Local energies for atoms coupled to cavities on a graph of five sites and five bonds

The bonds ⟨ij⟩ are 1–2, 2–3, 2–4, 2–5, 4–5. N bosonic excitations hop by −Σ t(bᵢ†bⱼ + bⱼ†bᵢ). On sites 1 and 3 a two-level atom holds at most one, at energy δ, and elsewhere a cavity holds any number, at energy 0. Enclose the lowest eigenvalue E₀ for
  (a) N = 3; t = 1 on 1–2, 2–3 and 2 elsewhere; δ = −6
  (b) N = 3; t = 3 on 2–4, 2–5 and 1 elsewhere; δ = −4

Bounds are rounded outwards (lower ones down, upper ones up). Percentages come from the rounded numbers as printed.

(a) Use the symmetric wavefunction ψ of the N positions, labelled by the sites' occupations. A hop from a site with n bosons then carries a factor n. No off-diagonal element is positive, so by Perron–Frobenius some ground state is nonnegative and has every symmetry. Up to the site permutations (1 3) and (4 5), the amplitudes (with their weights) are ψ₁ on 12000 (6), ψ₂ on 11100 (6), ψ₃ on 11010 (24), ψ₄ on 10110 (12), ψ₅ on 10020 (12), ψ₆ on 10011 (12), ψ₇ on 03000 (1), ψ₈ on 02010 (6), ψ₉ on 01020 (6), ψ₁₀ on 01011 (6), ψ₁₁ on 00030 (2), ψ₁₂ on 00021 (6). The weight w counts the configurations that share an amplitude, times N!/Π nᵢ!. H is symmetric for the squared norm Σ wψ², and ⟨H⟩ = Σ wψ(Hψ)/Σ wψ². On the amplitudes, H acts as
  (Hψ)₁ = −6ψ₁ − 2ψ₂ − 8ψ₃ − ψ₇
  (Hψ)₂ = −2ψ₁ − 12ψ₂ − 4ψ₄
  (Hψ)₃ = −2ψ₁ − 8ψ₃ − ψ₄ − 2ψ₅ − 2ψ₆ − ψ₈
  (Hψ)₄ = −2ψ₂ − 2ψ₃ − 14ψ₄
  (Hψ)₅ = −4ψ₃ − 6ψ₅ − 4ψ₆ − ψ₉
  (Hψ)₆ = −4ψ₃ − 4ψ₅ − 6ψ₆ − ψ₁₀
  (Hψ)₇ = −6ψ₁ − 12ψ₈
  (Hψ)₈ = −4ψ₃ − 2ψ₇ − 2ψ₈ − 4ψ₉ − 4ψ₁₀
  (Hψ)₉ = −2ψ₅ − 4ψ₈ − 4ψ₁₀ − 2ψ₁₁ − 2ψ₁₂
  (Hψ)₁₀ = −2ψ₆ − 4ψ₈ − 4ψ₉ − 4ψ₁₂
  (Hψ)₁₁ = −6ψ₉ − 6ψ₁₂
  (Hψ)₁₂ = −2ψ₉ − 4ψ₁₀ − 2ψ₁₁ − 4ψ₁₂
The row sums are −17, −18, −16, −18, −15, −15, −18, −16, −14, −14, −12, −12, so E₀ ≥ −18 (Gershgorin).

For any positive ψ, the lowest level is a weighted average of the entry-by-entry ratios Hψ/ψ, as the overlap of ψ with that nonnegative ground state shows. So the least ratio is a lower bound (Barta), while ⟨H⟩ is an upper bound. ψ = (4, 6, 3, 6, 2, 2, 4, 3, 2, 2, 2, 2) gives Hψ = (−64, −104, −49, −102, −34, −34, −60, −42, −32, −32, −24, −24), with ratios of about −16, −17.33, −16.33, −17, −17, −17, −15, −14, −16, −16, −12, −12. The least gives E₀ ≥ −52/3 ≥ −17.3334, and ⟨H⟩ = (−1536 − 3744 − 3528 − 7344 − 816 − 816 − 240 − 756 − 384 − 384 − 96 − 288)/(96 + 216 + 216 + 432 + 48 + 48 + 16 + 54 + 24 + 24 + 8 + 24) = −3322/201 ≤ −16.5273.

ψ = (8, 16, 6, 15, 4, 4, 7, 5, 3, 3, 2, 2) gives Hψ = (−135, −268, −100, −254, −67, −67, −108, −72, −48, −48, −30, −30), with ratios of about −16.875, −16.75, −16.67, −16.93, −16.75, −16.75, −15.43, −14.4, −16, −16, −15, −15. The least gives E₀ ≥ −254/15 ≥ −16.9334, and ⟨H⟩ = (−6480 − 25728 − 14400 − 45720 − 3216 − 3216 − 756 − 2160 − 864 − 864 − 120 − 360)/(384 + 1536 + 864 + 2700 + 192 + 192 + 49 + 150 + 54 + 54 + 8 + 24) ≤ −16.7365.

Hence −16.9334 ≤ E₀ ≤ −16.7365, a gap of 4.2% of the trial energy's depth below the best unsymmetrized configuration (at −12). Numerically (uncertified) E₀ ≈ −16.7746, so the lower bound has 81% of the slack.

(b) Now
  (Hψ)₁ = −4ψ₁ − 2ψ₂ − 12ψ₃ − ψ₇
  (Hψ)₂ = −2ψ₁ − 8ψ₂ − 6ψ₄
  (Hψ)₃ = −3ψ₁ − 5ψ₃ − ψ₄ − 3ψ₅ − 3ψ₆ − ψ₈
  (Hψ)₄ = −3ψ₂ − 2ψ₃ − 9ψ₄
  (Hψ)₅ = −6ψ₃ − 4ψ₅ − 2ψ₆ − ψ₉
  (Hψ)₆ = −6ψ₃ − 2ψ₅ − 4ψ₆ − ψ₁₀
  (Hψ)₇ = −6ψ₁ − 18ψ₈
  (Hψ)₈ = −4ψ₃ − 3ψ₇ − ψ₈ − 6ψ₉ − 6ψ₁₀
  (Hψ)₉ = −2ψ₅ − 6ψ₈ − 2ψ₁₀ − 3ψ₁₁ − 3ψ₁₂
  (Hψ)₁₀ = −2ψ₆ − 6ψ₈ − 2ψ₉ − 6ψ₁₂
  (Hψ)₁₁ = −9ψ₉ − 3ψ₁₂
  (Hψ)₁₂ = −3ψ₉ − 6ψ₁₀ − ψ₁₁ − 2ψ₁₂
The row sums are −19, −16, −16, −14, −13, −13, −24, −20, −16, −16, −12, −12, so E₀ ≥ −24.

ψ = (4, 3, 3, 2, 2, 2, 6, 4, 3, 3, 2, 2) gives Hψ = (−64, −44, −45, −33, −33, −33, −96, −70, −46, −46, −33, −33), with ratios of about −16, −14.67, −15, −16.5, −16.5, −16.5, −16, −17.5, −15.33, −15.33, −16.5, −16.5. The least gives E₀ ≥ −35/2 = −17.5, and ⟨H⟩ = (−1536 − 792 − 3240 − 792 − 792 − 792 − 576 − 1680 − 828 − 828 − 132 − 396)/(96 + 54 + 216 + 48 + 48 + 48 + 36 + 96 + 54 + 54 + 8 + 24) = −6192/391 ≤ −15.8363.

ψ = (11, 8, 8, 6, 6, 6, 20, 14, 10, 10, 7, 7) gives Hψ = (−176, −122, −129, −94, −94, −94, −318, −226, −158, −158, −111, −111), with ratios of about −16, −15.25, −16.125, −15.67, −15.67, −15.67, −15.9, −16.14, −15.8, −15.8, −15.86, −15.86. The least gives E₀ ≥ −113/7 ≥ −16.1429, and ⟨H⟩ = (−11616 − 5856 − 24768 − 6768 − 6768 − 6768 − 6360 − 18984 − 9480 − 9480 − 1554 − 4662)/(726 + 384 + 1536 + 432 + 432 + 432 + 400 + 1176 + 600 + 600 + 98 + 294) ≤ −15.9021.

Hence −16.1429 ≤ E₀ ≤ −15.9021, a gap of 3.0% of the trial energy's depth below the best unsymmetrized configuration (at −8). Numerically E₀ ≈ −15.9111, so the lower bound has 96% of the slack.